Both bounds from the moments of r₁₂: masses 5 and 1 with the repulsion e^(−r/10)/(6r)

In the 3D continuum, two particles around a fixed centre have, in scaled units,
H = p₁²/10 + p₂²/2 − 1/r₁ − 1/r₂ + V, with V = e^(−r₁₂/10)/(6r₁₂).
Bound the lowest energy E.

Final and intermediate bounds are rounded outwards (lower ones down, upper ones up), with their terms rounded in the safe direction and Δ down. Gaps come from the printed bounds.

1. The bare state. Without V the ground state is φ = exp(−5r₁ − r₂), at −3, and the next level is 3/8 higher. That alone gives E ≥ −3. Convolving the two clouds gives u = r₁₂ the density −(625u/1728 − 625u²/144)e^(−2u) + (625u/1728 + 125u²/144)e^(−10u), so
⟨u⟩ = 3323/2160, ⟨u²⟩ = 3.12, ⟨u³⟩ = 28321/3600, ⟨u⁴⟩ = 23.736;
⟨ue^(u/10)⟩ ≈ 1.89409, ⟨u²e^(u/10)⟩ ≈ 4.04081, ⟨u³e^(u/10)⟩ ≈ 10.7204, ⟨u⁴e^(u/10)⟩ ≈ 34.0378, ⟨u⁵e^(u/10)⟩ ≈ 125.888;
⟨e^(−u/10)/u⟩ ≈ 0.856277, ⟨e^(−u/10)⟩ ≈ 0.860539, ⟨ue^(−u/10)⟩ ≈ 1.26213, ⟨u²e^(−u/10)⟩ ≈ 2.43936, ⟨u³e^(−u/10)⟩ ≈ 5.86035.

2. Lower bounds. For any f(u), write ⟨f⟩φ as fφ plus a part orthogonal to φ. A state's overlap with the first is limited by its ⟨V⟩, and with the second by its excitation energy, through Cauchy–Schwarz. So E ≥ −3 + Δ whenever 0 < Δ < 3/8 and ⟨f⟩²/Δ ≥ ⟨f²/V⟩ + Var f/(3/8 − Δ).
f = 1 is Bazley's choice: ⟨1/V⟩ ≤ 11.365 allows Δ = 0.08798, so E ≥ −2.91202.
f = 1 − 0.23u: f² = 1 − 0.46u + 0.0529u², ⟨f⟩ ≥ 0.64616, ⟨f²/V⟩ ≤ 3.6146 and Var f ≤ 0.03985. As 0.64616²/0.11088 ≥ 3.6146 + 0.03985/(3/8 − 0.11088), E ≥ −2.88912.
f = 1 − 0.4u + 0.045u²: f² = 1 − 0.8u + 0.25u² − 0.036u³ + 0.002025u⁴, ⟨f⟩ ≥ 0.52502, ⟨f²/V⟩ ≤ 2.2267 and Var f ≤ 0.03846. As 0.52502²/0.11605 ≥ 2.2267 + 0.03846/(3/8 − 0.11605), E ≥ −2.88395.

3. Upper bounds. The trial state g(u)φ lies ⟨0.6g′² + Vg²⟩/⟨g²⟩ above −3.
g = 1: E ≤ −3 + 0.14272 = −2.85728.
g = 1 + 0.16u: g² = 1 + 0.32u + 0.0256u² and g′² = 0.0256, so E ≤ −3 + (0.01536 + 0.19400)/1.5721 ≤ −2.86682.
g = 1 + 0.12u + 0.01u²: g² = 1 + 0.24u + 0.0344u² + 0.0024u³ + 0.0001u⁴ and g′² = 0.0144 + 0.0048u + 0.0004u², so E ≤ −3 + (0.01382 + 0.18545)/1.4978 ≤ −2.86695.

Result: −2.88395 ≤ E ≤ −2.86695. Relative to the trial energy's rise above step 1, 0.13305, the gaps are 33.9% (constant f), 16.7% (linear f) and 12.8% (quadratic f).

Second case. Two particles around a fixed centre have, in scaled units,
H = p₁²/10 + p₂²/2 − 1/r₁ − 1/r₂ + V, with V = e^(−r₁₂/10)/(10r₁₂).

1. The bare state. Without V the ground state is φ = exp(−5r₁ − r₂), at −3, and the next level is 3/8 higher. That alone gives E ≥ −3. Convolving the two clouds gives u = r₁₂ the density −(625u/1728 − 625u²/144)e^(−2u) + (625u/1728 + 125u²/144)e^(−10u), so
⟨u⟩ = 3323/2160, ⟨u²⟩ = 3.12, ⟨u³⟩ = 28321/3600, ⟨u⁴⟩ = 23.736;
⟨ue^(u/10)⟩ ≈ 1.8940944, ⟨u²e^(u/10)⟩ ≈ 4.0408086, ⟨u³e^(u/10)⟩ ≈ 10.720381, ⟨u⁴e^(u/10)⟩ ≈ 34.037823, ⟨u⁵e^(u/10)⟩ ≈ 125.88772;
⟨e^(−u/10)/u⟩ ≈ 0.85627711, ⟨e^(−u/10)⟩ ≈ 0.86053864, ⟨ue^(−u/10)⟩ ≈ 1.2621263, ⟨u²e^(−u/10)⟩ ≈ 2.4393615, ⟨u³e^(−u/10)⟩ ≈ 5.8603521.

2. Lower bounds. Now E ≥ −3 + Δ whenever 0 < Δ < 3/8 and ⟨f⟩²/Δ ≥ ⟨f²/V⟩ + Var f/(3/8 − Δ).
f = 1 is Bazley's choice: ⟨1/V⟩ ≤ 18.941 allows Δ = 0.05279, so E ≥ −2.94721.
f = 1 − 0.24u: f² = 1 − 0.48u + 0.0576u², ⟨f⟩ ≥ 0.63077, ⟨f²/V⟩ ≤ 5.7201 and Var f ≤ 0.04339. As 0.63077²/0.06788 ≥ 5.7201 + 0.04339/(3/8 − 0.06788), E ≥ −2.93212.
f = 1 − 0.45u + 0.055u²: f² = 1 − 0.9u + 0.3125u² − 0.0495u³ + 0.003025u⁴, ⟨f⟩ ≥ 0.47930, ⟨f²/V⟩ ≤ 3.0343 and Var f ≤ 0.04307. As 0.47930²/0.07231 ≥ 3.0343 + 0.04307/(3/8 − 0.07231), E ≥ −2.92769.

3. Upper bounds. The trial state g(u)φ lies ⟨0.6g′² + Vg²⟩/⟨g²⟩ above −3.
g = 1: E ≤ −3 + 0.085628 ≤ −2.91437.
g = 1 + 0.09u: g² = 1 + 0.18u + 0.0081u² and g′² = 0.0081, so E ≤ −3 + (0.00486 + 0.10214)/1.3021 ≤ −2.91782.
A quadratic term would gain less than 0.0002 (uncertified).

Result: −2.92769 ≤ E ≤ −2.91782. Relative to the trial energy's rise above step 1, 0.08218, the gaps are 35.8% (constant f), 17.4% (linear f) and 12.0% (quadratic f).

Third case. Two particles around a fixed centre have, in scaled units,
H = p₁²/10 + p₂²/2 − 1/r₁ − 1/r₂ + V, with V = e^(−r₁₂/10)/(20r₁₂).

1. The bare state. As in the last case.

2. Lower bounds. Now E ≥ −3 + Δ whenever 0 < Δ < 3/8 and ⟨f⟩²/Δ ≥ ⟨f²/V⟩ + Var f/(3/8 − Δ).
f = 1 is Bazley's choice: ⟨1/V⟩ ≤ 37.882 allows Δ = 0.02639, so E ≥ −2.97361.
f = 1 − 0.24u: f² = 1 − 0.48u + 0.0576u², ⟨f⟩ ≥ 0.63077, ⟨f²/V⟩ ≤ 11.441 and Var f ≤ 0.04339. As 0.63077²/0.03439 ≥ 11.441 + 0.04339/(3/8 − 0.03439), E ≥ −2.96561.
f = 1 − 0.47u + 0.058u²: f² = 1 − 0.94u + 0.3369u² − 0.05452u³ + 0.003364u⁴, ⟨f⟩ ≥ 0.45789, ⟨f²/V⟩ ≤ 5.5035 and Var f ≤ 0.04628. As 0.45789²/0.03717 ≥ 5.5035 + 0.04628/(3/8 − 0.03717), E ≥ −2.96283.

3. Upper bounds. The trial state g(u)φ lies ⟨0.6g′² + Vg²⟩/⟨g²⟩ above −3.
g = 1: E ≤ −3 + 0.042814 ≤ −2.95718.
g = 1 + 0.04u: g² = 1 + 0.08u + 0.0016u² and g′² = 0.0016, so E ≤ −3 + (0.00096 + 0.046357)/1.1280 ≤ −2.95805.
A quadratic term would gain less than 0.00007 (uncertified).

Result: −2.96283 ≤ E ≤ −2.95805. Relative to the trial energy's rise above step 1, 0.04195, the gaps are 37.1% (constant f), 18.0% (linear f) and 11.4% (quadratic f).